A one-dimensional atom A₆B with contact forces

The real line holds six bosons A of mass 1 and charge −1 and a fixed centre B of charge 4. H = Σpᵢ²/2mᵢ + Σgᵢⱼδ(xᵢ − xⱼ) over 21 pairs (ħ = 1), with the charges' products g(AA) = 1 and g(AB) = −4. Is A₆B stable, and where is the bottom E of its spectrum?

Decimal bounds, including those on the margin of stability, are rounded outwards (lower ones down, upper ones up). Percentages come from the printed bounds.

A pair of reduced mass μ has the cusp exp(−κ|x|), with κ = −μg: κ(AA) = −1 × 1/2 = −1/2 and κ(AB) = 4 × 1 = 4. So AB is bound at −½ × 4 × 4 = −8.

Share each particle's kinetic energy equally among its attractive pairs (one for A), which then have reduced masses μ(AB) = 1. Dropping the AA repulsion leaves E ≥ −Σμg²/2 = −48.

Barta: E is at least the least Hψ/ψ of any positive ψ. The product ψ of the 21 cusps cancels every δ, and decays in each gap at the rate a = Σκ of the pairs spanning it. With vᵢ = −∂ᵢ ln ψ/mᵢ, the four orderings up to reflection have
ordering | a | v | Hψ/ψ = −Σ½mv² | probability
AAAAAAB | 3/2, 4, 15/2, 12, 35/2, 24 | −3/2, −5/2, −7/2, −9/2, −11/2, −13/2, 0 | −9/8 − 25/8 − 49/8 − 81/8 − 121/8 − 169/8 = −227/4 | 1/143
AAAAABA | 3/2, 4, 15/2, 12, 35/2, 3/2 | −3/2, −5/2, −7/2, −9/2, −11/2, 0, 3/2 | −9/8 − 25/8 − 49/8 − 81/8 − 121/8 − 9/8 = −147/4 | 16/143
AAAABAA | 3/2, 4, 15/2, 12, 4, 3/2 | −3/2, −5/2, −7/2, −9/2, 0, 5/2, 3/2 | −9/8 − 25/8 − 49/8 − 81/8 − 25/8 − 9/8 = −99/4 | 70/143
AAABAAA | 3/2, 4, 15/2, 15/2, 4, 3/2 | −3/2, −5/2, −7/2, 0, 7/2, 5/2, 3/2 | −9/8 − 25/8 − 49/8 − 49/8 − 25/8 − 9/8 = −83/4 | 56/143
The least value, in AAAAAAB, proves E ≥ −227/4 = −56.7500. The probabilities go as 1/Πa, halved for AAABAAA with no separate mirror image, and averaging gives E ≤ −99/4 = −24.7500.

The v need not be a gradient. Squaring ∂ᵢ + mᵢvᵢ proves E ≥ −max Σ½mv² whenever the separation speeds of two neighbours, before and after their exchange, add up to at least −2g: −2 for AA and 8 for AB. The centre B keeps v = 0. The optimum rounds to this, with v reversed and negated in mirror images.
ordering | v | Σ½mv²
AAAAAAB | 0, −0.89, −1.89, −2.89, −3.89, −4.89, 0 | 25.88025
AAAAABA | −0.53, −1.53, −2.53, −3.53, −4.53, 0, 3.11 | 25.8383
AAAABAA | −1.18, −2.18, −3.18, −4.18, 0, 3.47, 2.47 | 25.9357
AAABAAA | −1.82, −2.82, −3.82, 0, 3.82, 2.82, 1.82 | 25.8572
In AAAABAA, for instance, AA has 2 × (−1) = −2, AB has 4.18 + 3.82 = 8 with AAABAAA and BA has 3.47 + 4.53 = 8 with AAAAABA. Hence E ≥ −25.9357.

For an upper bound, let the rate in a gap depend freely on the two groups that it separates: a = 1.8 for A–A₅B, 21.7 for B–A₆, 4.5 for A₂–A₄B, 16.6 for AB–A₅, 7.9 for A₃–A₃B and 12 for A₂B–A₄.
ordering | probability | v | Σ½mv² | contacts Σga
AAAAAAB | 0.0110 | −1.8, −2.7, −3.4, −4.1, −4.6, −5.1, 0 | 43.04 | 1.8 + 4.5 + 7.9 + 12 + 16.6 − 86.8 = −44
AAAAABA | 0.1320 | −1.8, −2.7, −3.4, −4.1, −4.6, 0, 1.8 | 31.65 | 1.8 + 4.5 + 7.9 + 12 − 66.4 − 7.2 = −47.4
AAAABAA | 0.4871 | −1.8, −2.7, −3.4, −4.1, 0, 2.7, 1.8 | 24.72 | 1.8 + 4.5 + 7.9 − 48 − 18 + 1.8 = −50
AAABAAA | 0.3699 | −1.8, −2.7, −3.4, 0, 3.4, 2.7, 1.8 | 22.09 | 1.8 + 4.5 − 31.6 − 31.6 + 4.5 + 1.8 = −50.6
The unrounded entries give E ≤ −24.9526, and sums of 3, 8 and 24 such functions, which lack in–out correlation between identical particles, give −24.9665, −24.9836 and −24.9953 (1.1 s).

Against E ≤ −24.9953, relative gaps are 92% for shared kinetic energy, 127% for Barta and 3.6% for the unrounded v, whose bound is −25.8899 (20 ms). Dropping the AA repulsion lowers that to −48.000. Uncertified, the optimum's multipliers (and the trial state) give probability 0.454 (0.488) to AAAABAA, 0.287 (0.366) to AAABAAA and 0.213 (0.134) to AAAAABA, the trial state's three likeliest orderings, while ⟨δ⟩ is 0.93 (1.08) for AA and 2.74 (2.76) for AB.

The same bound on the fragments gives thresholds of at least −24.4037 for A + A₅B, at least −22.1341 for A₂ + A₄B, at least −18.8147 for A₃ + A₃B, at least −14.1878 for A₂B + A₄, −8 for AB + A₅ and 0 for B + A₆. So A₆B is stable, by at least 0.5916, or about 2.4% of |E|.